Bounding H² instead of H: the Majorana–Hubbard model on a graph of six sites and six bonds

The γᵢ are Hermitian, with γᵢγⱼ + γⱼγᵢ = 2δᵢⱼ, and act on 8 states, of both fermion parities. A string is a Hermitian product such as iγ₁γ₂, and squares to 1. Enclose the lowest eigenvalue E₀ of
  (a) H = −2iγ₁γ₂ − 2iγ₂γ₃ − 2iγ₃γ₄ − 2iγ₄γ₅ − 2iγ₄γ₆ − 2iγ₅γ₆ + γ₂γ₃γ₄γ₆
  (b) H = iγ₁γ₂ + iγ₂γ₃ + iγ₃γ₄ + 2iγ₄γ₅ + 2iγ₄γ₆ + iγ₅γ₆ − 2γ₂γ₃γ₄γ₅

Bounds are rounded outwards (lower ones down, upper ones up). Percentages come from the rounded numbers as printed.

(a) A sum Σ aP of mutually anticommuting strings squares to Σ a², so it is at least −√(Σ a²). Splitting the terms into such groups,
  −2iγ₁γ₂ − 2iγ₂γ₃ ≥ −√(4 + 4) = −2√2
  −2iγ₃γ₄ − 2iγ₄γ₅ − 2iγ₄γ₆ ≥ −√(4 + 4 + 4) = −2√3
  γ₂γ₃γ₄γ₆ − 2iγ₅γ₆ ≥ −√(1 + 4) = −√5
and E₀ ≥ −2√2 − 2√3 − √5 ≥ −8.5286.

In H², only commuting pairs leave cross terms:
  2(−2iγ₁γ₂)(−2iγ₃γ₄) = −8γ₁γ₂γ₃γ₄
  2(−2iγ₁γ₂)(−2iγ₄γ₅) = −8γ₁γ₂γ₄γ₅
  2(−2iγ₁γ₂)(−2iγ₄γ₆) = −8γ₁γ₂γ₄γ₆
  2(−2iγ₁γ₂)(−2iγ₅γ₆) = −8γ₁γ₂γ₅γ₆
  2(−2iγ₂γ₃)(−2iγ₄γ₅) = −8γ₂γ₃γ₄γ₅
  2(−2iγ₂γ₃)(−2iγ₄γ₆) = −8γ₂γ₃γ₄γ₆
  2(−2iγ₂γ₃)(−2iγ₅γ₆) = −8γ₂γ₃γ₅γ₆
  2(−2iγ₂γ₃)(γ₂γ₃γ₄γ₆) = 4iγ₄γ₆
  2(−2iγ₃γ₄)(−2iγ₅γ₆) = −8γ₃γ₄γ₅γ₆
  2(−2iγ₃γ₄)(γ₂γ₃γ₄γ₆) = 4iγ₂γ₆
  2(−2iγ₄γ₆)(γ₂γ₃γ₄γ₆) = 4iγ₂γ₃
So H² = 25 − 8γ₁γ₂γ₃γ₄ − 8γ₁γ₂γ₄γ₅ − 8γ₁γ₂γ₄γ₆ − 8γ₁γ₂γ₅γ₆ − 8γ₂γ₃γ₄γ₅ − 8γ₂γ₃γ₄γ₆ − 8γ₂γ₃γ₅γ₆ + 4iγ₄γ₆ − 8γ₃γ₄γ₅γ₆ + 4iγ₂γ₆ + 4iγ₂γ₃.

Grouping again,
  4iγ₂γ₃ − 8γ₁γ₂γ₄γ₅ − 8γ₁γ₂γ₄γ₆ − 8γ₁γ₂γ₅γ₆ ≤ √(16 + 64 + 64 + 64) = 4√13
  −8γ₁γ₂γ₃γ₄ + 4iγ₂γ₆ + 4iγ₄γ₆ ≤ √(64 + 16 + 16) = 4√6
  −8γ₂γ₃γ₄γ₅ − 8γ₂γ₃γ₄γ₆ − 8γ₂γ₃γ₅γ₆ − 8γ₃γ₄γ₅γ₆ ≤ √(64 + 64 + 64 + 64) = 16
Thus H² ≤ 41 + 4√6 + 4√13 and E₀ ≥ −8.076.

For an upper bound, start from the state with iγ₁γ₂ = iγ₃γ₄ = iγ₅γ₆ = 1. With c = cos θ and s = sin θ, U = exp(iθG/2) has U†PU = cP + i·sPG if P anticommutes with G. Apply U in turn for
  G = iγ₁γ₃, c₁ = 15/17, s₁ = −8/17
  G = iγ₄γ₅, c₂ = 4/5, s₂ = −3/5
  G = iγ₄γ₆, c₃ = 15/17, s₃ = 8/17
  G = γ₁γ₃γ₄γ₆, c₄ = 24/25, s₄ = 7/25
Only products of the fixed strings have nonzero means in the starting state, so ⟨iγ₁γ₂⟩ = c₁c₄ − s₁s₂s₄ = 96/125, ⟨iγ₂γ₃⟩ = −s₁c₄ − c₁s₂s₄ = 3/5, ⟨iγ₃γ₄⟩ = c₁c₂c₃ = 180/289, ⟨iγ₄γ₅⟩ = c₂s₃c₄ = 768/2125, ⟨iγ₄γ₆⟩ = −s₂ = 3/5, ⟨iγ₅γ₆⟩ = c₂c₃c₄ = 288/425, ⟨γ₂γ₃γ₄γ₆⟩ = −s₁s₂c₄ − c₁s₄ = −1101/2125. This gives ⟨H⟩ = −2·(96/125) − 2·(3/5) − 2·(180/289) − 2·(768/2125) − 2·(3/5) − 2·(288/425) − 1101/2125 ≤ −7.7779.

Hence −8.076 ≤ E₀ ≤ −7.7779, a gap of 3.8% of the trial energy's depth below the spectrum's mean (at 0). Numerically (uncertified) E₀ ≈ −7.8236, so the lower bound has 85% of the slack.

(b) Grouping the terms,
  iγ₁γ₂ + iγ₂γ₃ ≥ −√(1 + 1) = −√2
  iγ₃γ₄ + 2iγ₄γ₅ ≥ −√(1 + 4) = −√5
  −2γ₂γ₃γ₄γ₅ + 2iγ₄γ₆ + iγ₅γ₆ ≥ −√(4 + 4 + 1) = −3
and E₀ ≥ −3 − √2 − √5 ≥ −6.6503.

The cross terms are
  2(iγ₁γ₂)(iγ₃γ₄) = −2γ₁γ₂γ₃γ₄
  2(iγ₁γ₂)(2iγ₄γ₅) = −4γ₁γ₂γ₄γ₅
  2(iγ₁γ₂)(2iγ₄γ₆) = −4γ₁γ₂γ₄γ₆
  2(iγ₁γ₂)(iγ₅γ₆) = −2γ₁γ₂γ₅γ₆
  2(iγ₂γ₃)(2iγ₄γ₅) = −4γ₂γ₃γ₄γ₅
  2(iγ₂γ₃)(2iγ₄γ₆) = −4γ₂γ₃γ₄γ₆
  2(iγ₂γ₃)(iγ₅γ₆) = −2γ₂γ₃γ₅γ₆
  2(iγ₂γ₃)(−2γ₂γ₃γ₄γ₅) = 4iγ₄γ₅
  2(iγ₃γ₄)(iγ₅γ₆) = −2γ₃γ₄γ₅γ₆
  2(iγ₃γ₄)(−2γ₂γ₃γ₄γ₅) = 4iγ₂γ₅
  2(2iγ₄γ₅)(−2γ₂γ₃γ₄γ₅) = 8iγ₂γ₃
So H² = 16 − 2γ₁γ₂γ₃γ₄ − 4γ₁γ₂γ₄γ₅ − 4γ₁γ₂γ₄γ₆ − 2γ₁γ₂γ₅γ₆ − 4γ₂γ₃γ₄γ₅ − 4γ₂γ₃γ₄γ₆ − 2γ₂γ₃γ₅γ₆ + 4iγ₄γ₅ − 2γ₃γ₄γ₅γ₆ + 4iγ₂γ₅ + 8iγ₂γ₃. Shifting H cancels iγ₂γ₃: (H − 4)² = 32 − 2γ₁γ₂γ₃γ₄ − 4γ₁γ₂γ₄γ₅ − 4γ₁γ₂γ₄γ₆ − 2γ₁γ₂γ₅γ₆ − 8iγ₁γ₂ + 12γ₂γ₃γ₄γ₅ − 4γ₂γ₃γ₄γ₆ − 2γ₂γ₃γ₅γ₆ − 12iγ₄γ₅ − 2γ₃γ₄γ₅γ₆ + 4iγ₂γ₅ − 8iγ₃γ₄ − 8iγ₅γ₆ − 16iγ₄γ₆.

Grouping again,
  −8iγ₁γ₂ + 4iγ₂γ₅ − 4γ₂γ₃γ₄γ₆ ≤ √(64 + 16 + 16) = 4√6
  −8iγ₃γ₄ − 12iγ₄γ₅ − 4γ₁γ₂γ₄γ₆ ≤ √(64 + 144 + 16) = 4√14
  −4γ₁γ₂γ₄γ₅ + 12γ₂γ₃γ₄γ₅ − 16iγ₄γ₆ − 8iγ₅γ₆ ≤ √(16 + 144 + 256 + 64) = 4√30
  −2γ₂γ₃γ₅γ₆ − 2γ₃γ₄γ₅γ₆ ≤ √(4 + 4) = 2√2
  −2γ₁γ₂γ₃γ₄ − 2γ₁γ₂γ₅γ₆ ≤ 4 (term by term)
Thus (H − 4)² ≤ 36 + 2√2 + 4√6 + 4√14 + 4√30 and E₀ ≥ −5.2468.

For an upper bound, start from the uniform mixture with iγ₁γ₂ = iγ₄γ₅ = −1. Apply U in turn for
  G = iγ₅γ₆, c₁ = 21/29, s₁ = 20/29
  G = γ₁γ₃γ₄γ₅, c₂ = 15/17, s₂ = 8/17
  G = iγ₃γ₅, c₃ = 4/5, s₃ = 3/5
  G = iγ₄γ₆, c₄ = 40/41, s₄ = −9/41
Then ⟨iγ₁γ₂⟩ = −c₂ = −15/17, ⟨iγ₂γ₃⟩ = c₁s₂c₃ = 672/2465, ⟨iγ₃γ₄⟩ = −c₁s₃c₄ = −504/1189, ⟨iγ₄γ₅⟩ = −c₁c₃c₄ = −672/1189, ⟨iγ₄γ₆⟩ = −s₁c₂ = −300/493, ⟨iγ₅γ₆⟩ = c₁c₃s₄ = −756/5945, ⟨γ₂γ₃γ₄γ₅⟩ = s₂c₄ = 320/697. This gives ⟨H⟩ = −15/17 + 672/2465 − 504/1189 + 2·(−672/1189) + 2·(−300/493) − 756/5945 − 2·(320/697) = −5263/1189 ≤ −4.4264.

Hence −5.2468 ≤ E₀ ≤ −4.4264, a gap of 19% of the trial energy's depth below the spectrum's mean (at 0). Numerically E₀ ≈ −4.8675, so the upper bound has 54% of the slack.